A one-dimensional cluster A₂B with contact forces

The real line holds two bosons A of mass 2 and one particle B of mass 5. H = Σpᵢ²/2mᵢ + Σgᵢⱼδ(xᵢ − xⱼ) over three pairs (ħ = 1), where g(AA) = −1 and g(AB) = −1. Is A₂B stable, and where is the bottom E of its spectrum?

Decimal bounds, including those on the margin of stability, are rounded outwards (lower ones down, upper ones up). Percentages come from the printed bounds.

A pair of reduced mass μ has the cusp exp(−κ|x|), with κ = −μg: κ(AA) = 1 × 1 = 1 and κ(AB) = 1 × 10/7 = 10/7. So A₂ is bound at −½ × 1 × 1 = −1/2 and AB is bound at −½ × 10/7 × 1 = −5/7.

Hall–Post: the internal kinetic energy is the sum of the pairs' relative ones with weights (mᵢ + mⱼ)/9, and each weight divides that pair's energy. That gives E ≥ −(1/2)/(4/9) − 2 × (5/7)/(7/9) = −1161/392 ≥ −2.9618.

Barta: E is at least the least Hψ/ψ of any positive ψ. The product ψ of the three cusps cancels every δ, and decays in each gap at the rate a = Σκ of the pairs spanning it. With vᵢ = −∂ᵢ ln ψ/mᵢ, the two orderings up to reflection have
ordering | a | v | Hψ/ψ = −Σ½mv² | probability
AAB | 17/7, 20/7 | −17/14, −3/14, 4/7 | −289/196 − 9/196 − 40/49 = −229/98 | 17/27
ABA | 17/7, 17/7 | −17/14, 0, 17/14 | −289/196 − 289/196 = −289/98 | 10/27
The least value, in ABA, proves E ≥ −289/98 ≥ −2.9490. The probabilities go as 1/Πa, halved for ABA with no separate mirror image, and averaging gives E ≤ −323/126 ≤ −2.5634.

The v need not be a gradient. Squaring ∂ᵢ + mᵢvᵢ proves E ≥ −max Σ½mv² whenever the separation speeds of two neighbours, before and after their exchange, add up to at least −2g: 2 for AA and 2 for AB. The optimum rounds to this, with v reversed and negated in mirror images.
ordering | v | Σ½mv²
AAB | −1.26, −0.26, 0.61 | 2.58545
ABA | −1.13, 0, 1.13 | 2.5538
In AAB, for instance, AA has 2 × 1 = 2 and AB has 0.87 + 1.13 = 2 with ABA. Hence E ≥ −2.58545.

For an upper bound, let the rate in a gap depend freely on the two groups that it separates: a = 2.4 for A–AB and 2.9 for B–A₂.
ordering | probability | v | Σ½mv² | contacts Σga
AAB | 0.6234 | −1.2, −0.25, 0.58 | 2.344 | −2.4 − 2.9 = −5.3
ABA | 0.3766 | −1.2, 0, 1.2 | 2.880 | −2.4 − 2.4 = −4.8
The unrounded entries give E ≤ −2.5661, and sums of 3, 8 and 24 such functions, with identical particles told apart and then symmetrized, give −2.5685, −2.5690 and −2.5691 (0.56 s).

Against E ≤ −2.5691, relative gaps are 15% for Hall–Post, 15% for Barta and 0.14% for the unrounded v, whose bound is −2.5728 (6 ms). Uncertified, the optimum's multipliers (and the trial state) give probability 0.599 (0.611) to AAB and 0.401 (0.389) to ABA, while ⟨δ⟩ is 1.51 (1.49) for AA and 1.82 (1.82) for AB.

Thresholds are −5/7 for A + AB and −1/2 for B + A₂. So A₂B is stable, by at least 1.8548 and at most 1.8586, against A + AB.